Positive operators on three qubits: is AB + BA ≥ 0?

X, Y, Z are Pauli matrices, and a string is a product of them. Show that A and B are nonnegative, and decide whether AB + BA ≥ 0, as it would be for numbers.
  (a) A = 4 + 2Z₁ + Z₁X₂ + Z₂; B = 5 + X₁X₂ − Y₁Y₂ + 3Y₁Y₃
  (b) A = 4 − Z₁ + 2Z₁X₂ + Z₂; B = 3 − X₁X₂ − Y₁Y₂ + Y₁Y₃
  (c) A = 5 + Z₁ + Z₁X₂ + 3Z₂; B = 6 + X₁X₂ − 4Y₁Y₂ − Y₁Y₃
  (d) A = 6 − Z₁ − 3Z₁X₂ + 4Z₂; B = 10 + 4X₁X₂ + 4Y₁Y₂ + Y₁Y₃

Bounds are rounded outwards (lower ones down, upper ones up).

(a) A sum Σ aP of mutually anticommuting strings squares to Σ a², so it is at least −√(Σ a²). Splitting the terms into such groups,
  Z₁X₂ + Z₂ ≥ −√(1 + 1) = −√2
  2Z₁ ≥ −2
and A ≥ 2 − √2 ≥ 0.58. Likewise
  X₁X₂ + 3Y₁Y₃ ≥ −√(1 + 9) = −√10
  −Y₁Y₂ ≥ −1
and B ≥ 4 − √10 ≥ 0.83. If A and B commuted, that would settle it. But AB − BA = 6iY₁X₂ + 6iX₁Y₂ − 12iX₁Y₃ + 2iY₁ − 6iX₁X₂Y₃.

Anticommuting pairs drop out of the symmetric product: AB + BA = 40 + 20Z₁ − 2X₁Z₂ + 10Z₁X₂ + 6Y₁Z₂Y₃ + 10Z₂ + 8X₁X₂ − 8Y₁Y₂ + 24Y₁Y₃. The question is whether M = AB + BA = 40 + 2H is nonnegative, where H = 10Z₁ − X₁Z₂ + 5Z₁X₂ + 3Y₁Z₂Y₃ + 5Z₂ + 4X₁X₂ − 4Y₁Y₂ + 12Y₁Y₃.

Take the state (unnormalized, with Z = 1 on ↑):
  2|↑↑↑⟩ − 2|↑↑↓⟩ + 2|↑↓↑⟩ + 2|↑↓↓⟩ + 4|↓↑↓⟩ − 5|↓↓↑⟩ + 7|↓↓↓⟩ on sites 1, 2 and 3, with ⟨Z₁⟩ = −37/53, ⟨Z₂⟩ = −29/53, ⟨X₁X₂⟩ = −16/53, ⟨X₁Z₂⟩ = −12/53, ⟨Y₁Y₂⟩ = 32/53, ⟨Y₁Y₃⟩ = −32/53, ⟨Z₁X₂⟩ = −28/53, ⟨Y₁Z₂Y₃⟩ = 16/53
This gives ⟨H⟩ = 10·(−37/53) + 12/53 + 5·(−28/53) + 3·(16/53) + 5·(−29/53) + 4·(−16/53) − 4·(32/53) + 12·(−32/53) = −1171/53 ≤ −22.0943. Then ⟨M⟩ = 40 + 2·(−1171/53) = −222/53 ≤ −4.1886, so the inequality is false. M's least eigenvalue (uncertified) is about −4.444.

(b) Grouping the terms,
  2Z₁X₂ + Z₂ ≥ −√(4 + 1) = −√5
  −Z₁ ≥ −1
and A ≥ 3 − √5 ≥ 0.76. Likewise
  −X₁X₂ + Y₁Y₃ ≥ −√(1 + 1) = −√2
  −Y₁Y₂ ≥ −1
and B ≥ 2 − √2 ≥ 0.58. But AB − BA = 4iY₁X₂ − 4iX₁Y₂ + 2iX₁Y₃ − 4iY₁ − 4iX₁X₂Y₃.

Now AB + BA = 24 − 6Z₁ − 4X₁Z₂ + 12Z₁X₂ + 2Y₁Z₂Y₃ + 6Z₂ − 8X₁X₂ − 8Y₁Y₂ + 8Y₁Y₃. The question is whether M = AB + BA = 24 + 2H is nonnegative, where H = −3Z₁ − 2X₁Z₂ + 6Z₁X₂ + Y₁Z₂Y₃ + 3Z₂ − 4X₁X₂ − 4Y₁Y₂ + 4Y₁Y₃.

Take the state:
  4|↑↑↑⟩ − 7|↑↓↑⟩ + 3|↑↓↓⟩ − 3|↓↑↑⟩ + 2|↓↑↓⟩ − |↓↓↑⟩ − |↓↓↓⟩ on sites 1, 2 and 3, with ⟨Z₁⟩ = 59/89, ⟨Z₂⟩ = −31/89, ⟨X₁X₂⟩ = 46/89, ⟨X₁Z₂⟩ = −32/89, ⟨Y₁Y₂⟩ = 62/89, ⟨Y₁Y₃⟩ = −36/89, ⟨Z₁X₂⟩ = −58/89, ⟨Y₁Z₂Y₃⟩ = 4/89
This gives ⟨H⟩ = −3·(59/89) − 2·(−32/89) + 6·(−58/89) + 4/89 + 3·(−31/89) − 4·(46/89) − 4·(62/89) + 4·(−36/89) = −1126/89 ≤ −12.6516. Then ⟨M⟩ = 24 + 2·(−1126/89) = −116/89 ≤ −1.3033, so the inequality is false. M's least eigenvalue is about −1.363.

(c) Grouping the terms,
  Z₁X₂ + 3Z₂ ≥ −√(1 + 9) = −√10
  Z₁ ≥ −1
and A ≥ 4 − √10 ≥ 0.83. Likewise
  X₁X₂ − Y₁Y₃ ≥ −√(1 + 1) = −√2
  −4Y₁Y₂ ≥ −4
and B ≥ 2 − √2 ≥ 0.58. But AB − BA = 26iY₁X₂ + 14iX₁Y₂ + 2iX₁Y₃ + 2iY₁ + 2iX₁X₂Y₃.

Now AB + BA = 60 + 12Z₁ − 8X₁Z₂ + 12Z₁X₂ − 6Y₁Z₂Y₃ + 36Z₂ + 10X₁X₂ − 40Y₁Y₂ − 10Y₁Y₃. The question is whether M = AB + BA = 60 + 2H is nonnegative, where H = 6Z₁ − 4X₁Z₂ + 6Z₁X₂ − 3Y₁Z₂Y₃ + 18Z₂ + 5X₁X₂ − 20Y₁Y₂ − 5Y₁Y₃.

Take the state:
  |↑↑↑⟩ − 3|↑↑↓⟩ − |↑↓↑⟩ − |↓↑↑⟩ − 2|↓↓↑⟩ + 7|↓↓↓⟩ on sites 1, 2 and 3, with ⟨Z₁⟩ = ⟨Z₂⟩ = −43/65, ⟨X₁X₂⟩ = −44/65, ⟨X₁Z₂⟩ = ⟨Z₁X₂⟩ = −6/65, ⟨Y₁Y₂⟩ = 48/65, ⟨Y₁Y₃⟩ = 4/13, ⟨Y₁Z₂Y₃⟩ = −8/65
This gives ⟨H⟩ = 6·(−43/65) − 4·(−6/65) + 6·(−6/65) − 3·(−8/65) + 18·(−43/65) + 5·(−44/65) − 20·(48/65) − 5·(4/13) = −460/13 ≤ −35.3846. Then ⟨M⟩ = 60 + 2·(−460/13) = −140/13 ≤ −10.7692, so the inequality is false. M's least eigenvalue is about −11.230.

(d) Grouping the terms,
  −3Z₁X₂ + 4Z₂ ≥ −√(9 + 16) = −5
  −Z₁ ≥ −1
and A ≥ 0. Likewise
  4X₁X₂ + Y₁Y₃ ≥ −√(16 + 1) = −√17
  4Y₁Y₂ ≥ −4
and B ≥ 6 − √17 ≥ 1.87. But AB − BA = −40iY₁X₂ + 40iX₁Y₂ + 2iX₁Y₃ − 24iY₁ + 6iX₁X₂Y₃.

Now AB + BA = 120 − 20Z₁ − 24X₁Z₂ − 60Z₁X₂ + 8Y₁Z₂Y₃ + 80Z₂ + 48X₁X₂ + 48Y₁Y₂ + 12Y₁Y₃. The question is whether M = AB + BA = 120 + 4H is nonnegative, where H = −5Z₁ − 6X₁Z₂ − 15Z₁X₂ + 2Y₁Z₂Y₃ + 20Z₂ + 12X₁X₂ + 12Y₁Y₂ + 3Y₁Y₃.

Take the state:
  |↑↑↓⟩ + 5|↑↓↓⟩ − 2|↓↑↓⟩ on sites 1, 2 and 3, with ⟨Z₁⟩ = 11/15, ⟨Z₂⟩ = ⟨X₁X₂⟩ = ⟨Y₁Y₂⟩ = −2/3, ⟨X₁Z₂⟩ = −2/15, ⟨Y₁Y₃⟩ = ⟨Y₁Z₂Y₃⟩ = 0, ⟨Z₁X₂⟩ = 1/3
This gives ⟨H⟩ = −5·(11/15) − 6·(−2/15) − 15·(1/3) + 20·(−2/3) + 12·(−2/3) + 12·(−2/3) = −186/5 = −37.2. Then ⟨M⟩ = 120 + 4·(−37.2) = −28.8, so the inequality is false. M's least eigenvalue is about −29.847.